The best shape of cluster for the Hubbard model on the CdSO₄ net at n = 1/4

Spin-½ electrons move on an infinite three-dimensional lattice with sites A and B in each cell. Each cell's bonds, with the far end's cell offset in brackets, are of two types:
  α: A–B, B–A(0,0,1)
  β: A–A(1,0,0), B–B(0,1,0)
Each site has four bonds.

  H = −Σ_bonds t T_ij + Σ_sites U d_i,

with T_ij = Σ_σ (c†_iσ c_jσ + h.c.), n_i = n_i↑ + n_i↓ and d_i = n_i↑ n_i↓. Here t = 1 and U = 16. There are n = 1/4 electrons per site, or 1/2 per cell, and e is the ground-state energy per site.

Which of these clusters of six sites gives the highest lower bound on e? Sites are named by position, so B100 is site B of cell (1,0,0).
  (a) A000 B000 B010 B020 B030 B040
  (b) A000 B000 B010 A020 B020 A100
  (c) A000 B000 A001 A100 A101 A200
  (d) A002 B100 A101 B101 A102 A202
  (e) A001 B001 B010 A011 B011 B021
  (f) A000 B000 A010 B010 A011 B020
  (g) A000 B000 A010 B010 A100 B100
  (h) A000 B000 A001 A010 B010 A011
  (i) A000 B000 A001 A100 B100 A101

Bounds are rounded outwards (lower ones down, upper ones up), and a tiny safety margin can shift even round values. Gaps come from the printed numbers.

Averaging a ground state over the lattice's symmetries keeps its energy and gives equivalent terms equal means. All sites are equivalent. So if a cluster operator h has the same total coefficient, for each type of term, as one cell of H − μ Σ n_i, then 2e − 0.5μ = ⟨h⟩, which is at least the lowest level λ of h over all sectors of particle number and Sᶻ. Each bound has its own best μ, and a cluster's means refer to a mixture of the lowest states of h with the right density. A cell has two α bonds and two β bonds, so with the sites numbered as listed, equal weights are:
cluster | bonds | shape | weight of a bond (α, β) | of a site
(a) | α 12, β 23 34 45 56 | path | 2, 1/2 | 1/3
(b) | α 12 45, β 16 23 35 | path | 1, 2/3 | 1/3
(c) | α 12 23, β 14 35 46 | path | 1, 2/3 | 1/3
(d) | α 23 34 45, β 15 56 | tree | 2/3, 1 | 1/3
(e) | α 12 34 45, β 25 56 | tree | 2/3, 1 | 1/3
(f) | α 12 34 45, β 24 46 | tree | 2/3, 1 | 1/3
(g) | α 12 34 56, β 15 24 | path | 2/3, 1 | 1/3
(h) | α 12 23 45 56, β 25 | tree | 1/2, 2 | 1/3
(i) | α 12 23 45 56, β 14 36 | 6-ring | 1/2, 1 | 1/3

Upper bounds come from trial states. Uncorrelated sites, filled at random so as to minimize just the on-site terms, have energy 0. A Hartree–Fock state (local spins up to 0.12, a net spin of 0.12 per site) gives e ≤ −0.6388. Separate rods holding 3/4 of the bonds, in matrix-product states of bond dimension 50, give e ≤ −0.5637. A gap is the distance from a lower bound to −0.6388, relative to the energy 0.6388 gained over the uncorrelated sites.

Each bound is at its best μ. N lists the particle numbers in one optimal mixture, with uncertified probabilities.
cluster | equal weights | optimized weights | gap | N | seconds
(a) | −1.2482 | −0.9602 | 50% | 1 (0.50), 2 (0.50) | 0.4
(b) | −1.0049 | −0.9462 | 48% | 1 (0.50), 2 (0.50) | 0.4
(c) | −1.0469 | −0.9427 | 48% | 1 (0.50), 2 (0.50) | 0.3
(d) | −1.0549 | −0.9415 | 47% | 1 (0.50), 2 (0.50) | 0.3
(e) | −1.0744 | −0.9329 | 46% | 1 (0.50), 2 (0.50) | 0.3
(f) | −1.1264 | −0.9253 | 45% | 1 (0.50), 2 (0.50) | 0.3
(g) | −1.0320 | −0.9427 | 48% | 1 (0.50), 2 (0.50) | 0.2
(h) | −1.3503 | −0.9330 | 46% | 1 (0.50), 2 (0.50) | 0.2
(i) | −0.9673 | −0.9383 | 47% | 1 (0.50), 2 (0.50) | 0.2

Cluster (f) is best after optimization, while with equal weights (i) is best. More bonds do not settle it: (i) has 6, against 5 in (f). Reweighting helps (h) most, by 0.4173.

The weights of (a), at μ = −3.44, round to
  h = −2 T_12 − 0.56 T_23 − 0.67 T_34 − 0.53 T_45 − 0.24 T_56 + 2.07 d_1 + 5.99 d_2 + 8.65 d_3 + 8.44 d_4 + 5.32 d_5 + 1.53 d_6 + 1.88 n_1 + 2.38 n_2 + 0.94 n_3 + 0.91 n_4 + 0.59 n_5 + 0.18 n_6.
With 0, 1, 2, … electrons the lowest levels are about 0.00, −0.202, −0.199, 0.03, 0.66, 1.94, 3.63, 5.51, 11.31, 17.31, 26.02, 35.44, 45.76. The proved minimum gives e ≥ [−0.2017 − 3.44 × 0.5]/2 ≥ −0.9609. A separate certificate, not shown, has less rounded coefficients, and its own minimum over all particle numbers gives −0.9602.

The weights of (e), at μ = −3.08, round to
  h = −0.52 T_12 − 0.49 T_34 − 0.99 T_45 − 1.23 T_25 − 0.77 T_56 + 2.02 d_1 + 6.66 d_2 + 1.86 d_3 + 6.38 d_4 + 11.99 d_5 + 3.09 d_6 + 0.35 n_1 + 1.37 n_2 + 0.35 n_3 + 1.12 n_4 + 2.44 n_5 + 0.53 n_6.
The levels are about 0.00, −0.324, −0.327, −0.04, 0.62, 1.69, 3.75, 6.33, 9.32, 13.29, 20.68, 29.48, 44.32. The proved minimum gives e ≥ [−0.3274 − 3.08 × 0.5]/2 = −0.9337. A separate certificate with less rounded coefficients gives −0.9329.

For (f), at μ = −3.01, h is the sum over rows of the coefficient times the average of the operators.
operators | equal share | mean at equal shares (uncertified) | optimized coefficient, rounded
T_ij on α bonds, total −2:
  T_12 | 1/3 | 0.36 | −0.57
  T_34, T_45 | 2/3 | 0.50 | −1.43
T_ij on β bonds, total −2:
  T_24 | 1/2 | 0.79 | −1.24
  T_46 | 1/2 | 0.70 | −0.76
d_i, total 32:
  d_1 | 1/6 | 0.0002 | 1.97
  d_2 | 1/6 | 0.005 | 6.89
  d_3, d_5 | 1/3 | 0.0005 | 5.97
  d_4 | 1/6 | 0.02 | 14.09
  d_6 | 1/6 | 0.002 | 3.08
n_i, total 6.02:
  n_1 | 1/6 | 0.10 | 0.41
  n_2 | 1/6 | 0.34 | 1.4
  n_3, n_5 | 1/3 | 0.13 | 0.95
  n_4 | 1/6 | 0.55 | 2.74
  n_6 | 1/6 | 0.24 | 0.52
The levels are about 0.00, −0.345, −0.346, 0.02, 0.67, 1.64, 3.73, 6.63, 10.00, 13.46, 18.02, 26.92, 44.04. The proved minimum gives e ≥ [−0.3461 − 3.01 × 0.5]/2 ≥ −0.9256. A separate certificate with less rounded coefficients gives −0.9253. Equal weights let ⟨n_4⟩ exceed ⟨n_1⟩ by 0.45, and the optimum brings both to about 0.25.

The gap 0.2865 of (f) splits among the terms of H by the difference of their uncertified means:
term | coefficient per site | mean in the bound | in the best trial state | part of the gap
T_ij on α bonds | −1 | 0.47285 | 0.30242 | 0.1704
T_ij on β bonds | −1 | 0.47522 | 0.33641 | 0.1388
d_i | 16 | 0.00143 | 0.00000 | −0.0229
These approximate parts add up to 0.2863.

Two shapes can share H, each adding its own λ. Pairing (f) with (a), (b), (c), (d), (e), (g), (h) or (i) gains nothing at this precision.

Result: −0.9253 ≤ e ≤ −0.6388, a gap of 45%. The lower bound comes from the separate certificate for cluster (f).

With U set to zero, the optimized bounds become (a) −1.0001, (b) −1.0001, (c) −1.0001, (d) −1.0001, (e) −1.0001, (f) −1.0001, (g) −1.0001, (h) −1.0001 and (i) −1.0001, so now (a), (b), (c), (d), (e), (f), (g), (h) and (i) tie for best.